The one-dimensional exponential model of He₃²⁺

Four electrons on a continuous line repel by w(r) = exp(−r/3), in atomic units. Fixed nuclei of charges 2, 2 and 2 at x = −4, 0 and 4 attract each with v(x) = −2 exp(−|x + 4|/3) − 2 exp(−|x|/3) − 2 exp(−|x − 4|/3). E is the lowest singlet, and E′ the lowest triplet. Nuclear repulsion is not included.

Bounds, including those on v, orbital energies and Onsager's cost, are rounded outwards (lower ones down, upper ones up). Gaps and the percentage recovered come from the printed numbers.

Cutting the line at ±11 with Neumann conditions can only lower E, and v ≥ −0.259 outside. With one, two, three or four electrons out there, their repulsion dropped and the rest bounded as below, the energy is at least −6.266 − 0.259 = −6.525, −4.566 − 2 × 0.259 = −5.084, −2.565 − 3 × 0.259 = −3.342 or −4 × 0.259 = −1.036. So a lower bound for |x| < 11 holds on the whole line, up to −6.525.

At the nuclei, v(0) = −2 exp(−4/3) − 2 − 2 exp(−4/3) = −3.054 and v(4) = −2 exp(−8/3) − 2 exp(−4/3) − 2 = −2.666. Inside the cuts, orbitals 1 to 6 have energies of at least −2.565, −2.261, −2.166, −1.860, −1.551, −1.240. Dropping w gives E ≥ −2 × 2.565 − 2 × 2.261 = −9.652.

Onsager: w is positive definite, so the four electrons with countercharges 1.1, 1.3 and 1.1 at −4, 0 and 4 have energy ≥ 0, self-terms included. In place of their repulsion, v becomes −0.9 exp(−|x + 4|/3) − 0.7 exp(−|x|/3) − 0.9 exp(−|x − 4|/3), at a cost of ½(4 + 1.1² + 1.3² + 1.1²)w(0) + 2.86w(4) + 1.21w(8) ≤ 4.893. The new levels inside the cuts give E ≥ −2 × 0.986 − 2 × 0.880 − 4.893 = −8.625, recovering 48% of w's effect (about 2.15).

A preliminary trial state gives E ≤ −7.49. Bazley's inequality w ≥ P[P(w + c)⁻¹P]⁻¹P − c holds for any projection P and shift c > 0. If P keeps the orbital products with energy under the cutoff −7.49 + 6c, all others stay at or above −7.49, and a finite matrix gives the bound. Projected singly, the pairs in the orbitals (1,1,2,2), even or odd under exchange, would trade means for harmonic means:
pair | number | ⟨w⟩ | 1/⟨1/(w + 0.1)⟩ − 0.1
(1,1) even | 1 | 0.684 | 0.618
(1,2) odd | 3 | 0.417 − 0.063 ≈ 0.354 | 0.302
(1,2) even | 1 | 0.417 + 0.063 ≈ 0.480 | 0.399
(2,2) even | 1 | 0.425 | 0.260
First order is about −9.652 + 0.684 + 3 × 0.354 + 0.480 + 0.425 ≈ −7.001. The cutoff −6.89 keeps 206 singlets and gives −7.502. The best trial state's main configurations in the first eight orbitals have these uncertified weights.
orbitals | energy | in that matrix's lowest state | in the best trial state
(1,1,2,2) | −2 × 2.565 − 2 × 2.261 = −9.652 | 0.3943 | 0.3938
(1,1,3,3) | −2 × 2.565 − 2 × 2.166 = −9.462 | 0.2004 | 0.1992
(1,1,2,4) | −2 × 2.565 − 2.261 − 1.860 = −9.251 | 0.1675 | 0.1667
(1,2,2,3) | −2.565 − 2 × 2.261 − 2.166 = −9.253 | 0.1233 | 0.1245
(1,1,3,5) | −2 × 2.565 − 2.166 − 1.551 = −8.847 | 0.0422 | 0.0422
(1,1,2,6) | −2 × 2.565 − 2.261 − 1.240 = −8.631 | 0.0176 | 0.0176
(1,1,4,4) | −2 × 2.565 − 2 × 1.860 = −8.850 | 0.0146 | 0.0144
all others | – | 0.0401 | 0.0416

Rayleigh–Ritz with walls at ±11 gives upper bounds, and gaps are relative to w's effect, 2.15.
c | cutoff | Neumann states | lower | upper | gap | time
0.1 | −6.89 | 206 | −7.5014 | −7.4977 | 0.17% | 90 ms
0.3 | −5.69 | 656 | −7.4997 | −7.4982 | 0.070% | 0.35 s
So −7.4997 ≤ E ≤ −7.4982. The trial state has ⟨Σw⟩ ≈ 1.88 and largest natural occupations 1.953, 1.476, 0.527, 0.038, with 1.19, 1.62 and 1.19 electrons nearest to x = −4, 0 and 4.

The same method encloses the other state.
state | bound without w (inside the cuts) | main orbitals and weight | lower | upper | minus E
lowest triplet | −9.557 | (1,1,2,3), 66% | −7.4788 | −7.4772 | [0.0194, 0.0225]

Moving the three nuclei gives:
spacings | nuclear repulsion | that plus E | E′ − E (≥ 0 by Lieb–Mattis)
3, 3 | 8w(3) + 4w(6) = 3.4844 | [−5.1000, −5.0982] | [0.1095, 0.1131]
3.5, 3.5 | 8w(3.5) + 4w(7) = 2.8791 | [−5.1124, −5.1108] | [0.0524, 0.0556]
4, 4 | 8w(4) + 4w(8) = 2.38671 | [−5.1130, −5.1114] | [0.0194, 0.0225]
4.5, 4.5 | 8w(4.5) + 4w(9) = 1.9842 | [−5.1141, −5.1118] | [0.0042, 0.0089]
5.5, 5.5 | 8w(5.5) + 4w(11) = 1.3813 | [−5.1142, −5.1116] | [0, 0.0030]